Extended Bose–Hubbard model on the sawtooth chain at filling 1/2

Each site of the infinite sawtooth chain (a base chain of A sites, with a tip B joined to both ends of each base bond) holds any number of bosons, n = b†b. An A site (1/2 of all) has 2 tip bonds and 2 base bonds, and a B site has 2 tip bonds.
H = −Σ_tip K_ij − ½ Σ_base K_ij + (3/2) Σ_tip n_i n_j + ¾ Σ_base n_i n_j + Σ u_i, with K_ij = b_i†b_j + h.c. and u = (5/2)n(n − 1).
Bound e, the lowest energy per site at mean density ⟨n⟩ = 1/2.

Bounds and percentage ranges are rounded outwards (lower ends down, upper ends up). Gaps and other percentages come from the printed numbers.

Anderson's bound writes H as a sum of overlapping cluster Hamiltonians h, each at least its lowest level. Single bonds need no chemical potential here. Each h conserves N = Σ n, so small N can be diagonalized (levels at or near the minimum are rounded down, to certified floors). For the tail of large N, h is bounded by a sum of one-site floors, since ±K_ij ≤ n_i + n_j, and n_i n_j ≥ 0.
A tip bond, from A to B, has h = −K₁₂ + (3/2)n₁n₂ + (1/3)u₁ + ½u₂. On |0, 2⟩, |1, 1⟩, |2, 0⟩ it is [5/2, −√2, 0; −√2, 3/2, −√2; 0, −√2, 5/3]. For N = 0…3 the lowest levels are 0, −1.0001, −0.261, 2.165. For whole n the floor is (5/6)n² − (11/6)n ≥ 2n − 13/3 on A and 1.25n² − 2.25n ≥ 2n − 3.5 on B, so h ≥ 2N − 47/6, which is at least 0.1666 from N = 4 on.
A base bond has h = −½K₁₂ + ¾n₁n₂ + (1/6)(u₁ + u₂). On |1, 1⟩, |2, 0⟩ (symmetrized) it is [3/4, −1; −1, 5/6]. For N = 0…3 the lowest levels are 0, −0.5001, −0.209, 0.873. For whole n the floor is (5/12)n² − (11/12)n ≥ 0.6n − 41/30 on each end, so h ≥ 0.6N − 41/15, which is at least −0.3334 from N = 4 on.
So e ≥ −1.0001 + 1/2 × (−0.5001) ≥ −1.251.

For the star of bonds around an A site, let h be 0.91u − 0.1n at the centre, plus the mean of u − 0.24n − 2K + 3n n_centre over its 2 tip neighbours, plus the mean of 0.09u − 0.14n − 0.5K + 0.75n n_centre over its 2 base neighbours. For N = 0…5 the lowest levels are 0, −1.566, −1.7527, −1.75, −1.654, −1.445, and none is below −1.148 from there to N = 15. For whole n the floor is 2.275n² − 4.875n ≥ 1.2n − 3.8 on the centre, 1.25n² − 2.37n ≥ 1.2n − 2.32 on each of 2 tips and 0.1125n² − 0.4325n ≥ 1.2n − 5.915 on each of 2 tips, so h ≥ 1.2N − 20.27, which is at least −1.07 from N = 16 on. The stars add up to H with u replaced by u − 0.24n, so e ≥ 0.12 + 1/2 × (−1.7527) ≥ −0.757.

Trial states bound e from above. The best Gutzwiller product of one-site states that was found has probabilities P(0), P(1), … ≈ 0.554, 0.406, 0.039, 0.001, <0.001, … with |⟨b⟩| = 0.66 on A, and 0.517, 0.452, 0.030, 0.001, <0.001, … with |⟨b⟩| = 0.66 on B. From its unrounded amplitudes, on-site energy 0.183, neighbours' interaction 0.463 and hopping −1.087 give e ≤ −0.441. Products of clusters of 2 sites, holding 1/2 of the tip bonds, give −0.518. Matrix-product states of bond dimension 2, 4, 8 and 12 give −0.639, −0.661, −0.664 and −0.664.

In the table, a cluster's bonds first have equal weights within a class, each with its share of its ends. Then each u, n, K_ij and n_i n_j gets its own weight. The chemical potential is optimized for every entry. Sectors up to the listed N (lower for a row's smaller clusters) are certified one by one, on symmetric states, which hold the lowest level by Perron–Frobenius. A double star is a bond and every bond that touches it. A star's rim is the bonds among its tips. 'With all neighbours' adds every adjacent site, and all bonds among them. Gaps from the reweighted bounds to −0.664 are relative to T = 1.10, the size of the hopping energy in the matrix-product state.
clusters | sites | N ≤ | states in the largest sector | e ≥ (equal) | e ≥ (reweighted) | gap | seconds
bonds | 2, 2 | 24 | 25 | −1.251 | −1.251 | 53% | 0.2
triangles | 3 | 7 | 20 | −0.817 | −0.817 | 14% | 0.08
stars | 5, 3 | 16 | 1485 | −0.787 | −0.756 | 8.4% | 2
stars with their rims | 5, 3 | 10 | 511 | −0.779 | −0.725 | 5.5% | 0.6
double stars | 5, 7 | 17 | 50556 | −0.743 | −0.702 | 3.5% | 30
triangles with all neighbours | 7 | 17 | 50556 | −0.724 | −0.697 | 3.0% | 20
bonds with all neighbours | 5, 7 | 17 | 50556 | −0.736 | −0.697 | 3.0% | 22

Once averaged over the lattice's symmetries, a state has the same ⟨n⟩, ⟨u⟩ and ⟨K⟩ throughout each class, and reweighting exploits that. The optimum of the equally weighted triangles with all neighbours has these uncertified averages:
part | averages | its best share of the class's u or K
α: 2 A sites of degree 4 | ⟨n⟩ = 0.47, ⟨u⟩ = 0.179 | 0.90
β: 1 B site of degree 2 | ⟨n⟩ = 0.51, ⟨u⟩ = 0.099 | 0.47
γ: 2 B sites of degree 2 | ⟨n⟩ = 0.52, ⟨u⟩ = 0.109 | 0.53
δ: 2 A sites of degree 2 | ⟨n⟩ = 0.50, ⟨u⟩ = 0.146 | 0.10
2 tip bonds α–β | ⟨K⟩ = 0.89 | 0.41
1 base bond α–α | ⟨K⟩ = 0.77 | 0.49
2 tip bonds α–γ | ⟨K⟩ = 0.88 | 0.51
2 base bonds α–δ | ⟨K⟩ = 0.86 | 0.51
2 tip bonds γ–δ | ⟨K⟩ = 1.00 | 0.08
After reweighting, ⟨u⟩ = 0.181 on A sites, ⟨u⟩ = 0.099 on B sites, ⟨K⟩ = 0.91 on tip bonds and ⟨K⟩ = 0.83 on base bonds. Leaving the weights of n, of u or of the bonds unoptimized gives −0.697, −0.706 or −0.722. With all weights free, also making equivalent sites agree on every P(n) up to n = 4 adds nothing visible. At the reweighted optimum (−0.697) the 7-site cluster has N = 3 and 4 with weights 0.52 and 0.48. Thus −0.697 ≤ e ≤ −0.664, and the Gutzwiller bound is too high by 20% to 24% of T.

With the hopping scaled by s, using reweighted stars with their rims:
s | e ≥ | Gutzwiller e ≤ | its largest |⟨b⟩|
1/4 | −0.046 | 0.001 | 0
1/2 | −0.204 | 0.001 | 0.06
3/4 | −0.448 | −0.181 | 0.65
5/4 | −1.016 | −0.720 | 0.69
3/2 | −1.315 | −1.010 | 0.71
2 | −1.926 | −1.607 | 0.73
As e is concave in s, the true hopping energy at s = 1 is at least (−1.926 + 0.664)/1 = −1.262 and at most (−0.664 + 0.204)/0.5 = −0.92.